Ground-state bootstrap of two coupled Kerr oscillators with two-photon driving

Bosonic modes a and b have, with no cut-off on the number of quanta,
  H = a†²a² − 2a†a + 0.5b†²b² + 2b†b − (b†² + b²) + 0.25(a†²b + b†a²) − 0.25(a†b† + ab).
Bound its lowest eigenvalue E₀ on both sides.

Bounds, including derived ones, are rounded outwards (lower ones down, upper ones up). Widths, growth factors and percentages come from the printed numbers.

Means are taken in a ground state, averaged over complex conjugation, so they are real. The equations of motion are
  [a, H] = 2a†a² + 0.5a†b − 2a − 0.25b†
  [b, H] = b†b² + 0.25a² − 0.25a† − 2b† + 2b
Stationarity, ⟨[O, H]⟩ = 0, gives
  O = a: 2⟨a†a²⟩ + 0.5⟨b†a⟩ − 2⟨a⟩ − 0.25⟨b⟩ = 0
  O = b: ⟨b†b²⟩ + 0.25⟨a²⟩ − 0.25⟨a⟩ = 0
  O = a²: 4⟨a†a³⟩ + ⟨a†ab⟩ − 2⟨a²⟩ − 0.5⟨b†a⟩ + 0.5⟨b⟩ = 0
  O = a†b: −2⟨a†b†a²⟩ + ⟨b†²ab⟩ + 0.25⟨a†a²⟩ − 0.5⟨b†ab⟩ − 0.25⟨a²⟩ − 2⟨ab⟩ + 4⟨b†a⟩ + 0.25⟨b²⟩ = 0
  O = ab: 2⟨a†a²b⟩ + ⟨b†ab²⟩ + 0.25⟨a³⟩ + 0.5⟨b†²a⟩ − 0.25⟨a†a⟩ − 2⟨b†a⟩ − 0.25⟨b†b⟩ − 0.25 = 0
No operator lowers the ground energy, so ⟨O†[H, O]⟩ ≥ 0:
  O = a: −2⟨a†²a²⟩ − 0.5⟨b†a²⟩ + 2⟨a†a⟩ + 0.25⟨ab⟩ ≥ 0
  O = a†: 2⟨a†²a²⟩ + 0.5⟨b†a²⟩ + 2⟨a†a⟩ − 0.25⟨ab⟩ − 2 ≥ 0
  O = b: −⟨b†²b²⟩ − 0.25⟨b†a²⟩ + 0.25⟨ab⟩ + 2⟨b²⟩ − 2⟨b†b⟩ ≥ 0
  O = b†: ⟨b†²b²⟩ + 0.25⟨b†a²⟩ − 0.25⟨ab⟩ − 2⟨b²⟩ + 4⟨b†b⟩ + 2 ≥ 0
  O = a†a: −⟨b†a²⟩ + 0.25⟨ab⟩ ≥ 0
  O = a†b: 2⟨a†²b†a²b⟩ − ⟨a†b†²ab²⟩ − 0.25⟨a†b†a³⟩ + 0.5⟨b†²a²b⟩ + 0.25⟨a†a²b⟩ + 2⟨a†ab²⟩ − 0.25⟨b†ab²⟩ − ⟨b†²b²⟩ − 0.25⟨b†a²⟩ + 0.5⟨ab⟩ + 2⟨b²⟩ − 4⟨b†b⟩ ≥ 0

For a short certificate, H equals −3.24 + v†Gv, where the positive pivots of G's Gaussian elimination show that it is a sum of squares:
  v = (b², a², a†a, b, a, b†, a†, 1), G = [0.5, 0, 0, 0, 0, 0, 0, −0.4132; 0, 0.1498, 0, 0.25, −0.03968, 0, 0, −0.0095; 0, 0, 0.8502, −0.07, −0.03254, 0.07, 0.07222, −1.465; 0, 0.25, −0.07, 1.733, −0.1237, −0.5868, −0.2725, 0.1332; 0, −0.03968, −0.03254, −0.1237, 0.01784, 0.0225, 0.0095, 0.05772; 0, 0, 0.07, −0.5868, 0.0225, 0.267, 0.1237, −0.1332; 0, 0, 0.07222, −0.2725, 0.0095, 0.1237, 0.06196, −0.12994; −0.4132, −0.0095, −1.465, 0.1332, 0.05772, −0.1332, −0.12994, 2.91104], pivots ≈ 0.50, 0.15, 0.85, 1.3, 0.0033, 0.0028, 0.0015, 0.044
So E₀ ≥ −3.24. With squares only, the optimum has ⟨(a†a − 1)(a†a − 2)⟩ = −0.16, which no whole number of quanta allows. Imposing the sign of such products, near the mean numbers that diagonalization gives for the Kerr modes and their total, closes 12% of its distance from the best upper bound found below.

By themselves, squares O†O with O above degree 2 add nothing, since their leading terms can't cancel. They count in the rows that impose both ⟨O†O⟩ ≥ 0 and ⟨O†[H, O]⟩ ≥ 0, which do not use the products. The table has the least and greatest ⟨H⟩ that the constraints allow, for all O up to a degree, from exactly checked semidefinite duals. The width between them is relative to 0.958, the best upper bound's gain over the best coherent state, whose energy is about −1.686.

constraints | free moments | lower | upper | width | seconds
squares only | 37 | −2.983 | none | — | 0.04
squares and such products | 37 | −2.943 | none | — | 0.07
both, degree 2 | 55 | −2.983 | −0.943 | 2.1 | 0.1
both, degree 3 | 126 | −2.807 | −2.303 | 0.53 | 2
both, degree 4 | 236 | −2.64373075 | −2.6393 | 0.0046 | 32

A trial state with 30 oscillator states a mode gives E₀ ≤ −2.64373027. With constraints left out at degree 3, each bound's distance from the opposite end of the best interval, [−2.64373075, −2.64373027], grows by the factor in brackets:

restriction | lower | upper
O above degree 2 only annihilates | −2.909 (×1.6) | −0.956 (×5.0)
O above degree 2 has at most one creation operator | −2.844 (×1.2) | −1.216 (×4.2)
no O above degree 2 mixes modes | −2.886 (×1.5) | −2.059 (×1.7)
⟨O†[H, O]⟩ ≥ 0 only to degree 2, stationarity kept | −2.822 (×1.1) | −1.248 (×4.1)
⟨O†O⟩ only to degree 2 | −2.948 (×1.9) | −2.189 (×1.3)

With ⟨H⟩ at most the trial state's energy, the constraints bound other means, beside uncertified values.

mean of | certified at degree 3 | an optimum with squares only
a†a | [1.17, 1.95] | 1.64
b†b | [0.26, 0.41] | 0.45
a†²a² | [0.3, 2.0] | 1.13
a† + a | [−1.8, 1.1] | −0.22
a†² + a² | [−0.7, 1.0] | 0.11
a†b + b†a | [0.19, 0.95] | 0.58
a†b† + ab | [0.49, 1.15] | 0.85
a†b†ab | [0.40, 0.69] | 0.83

The best coherent state, rounded to a = −1.1 and b = −0.8, gives E₀ ≤ −1.675. The ratio ⟨a†²a²⟩/⟨a†a⟩² is in [0.07, 1.5], which doesn't decide between bunching and antibunching.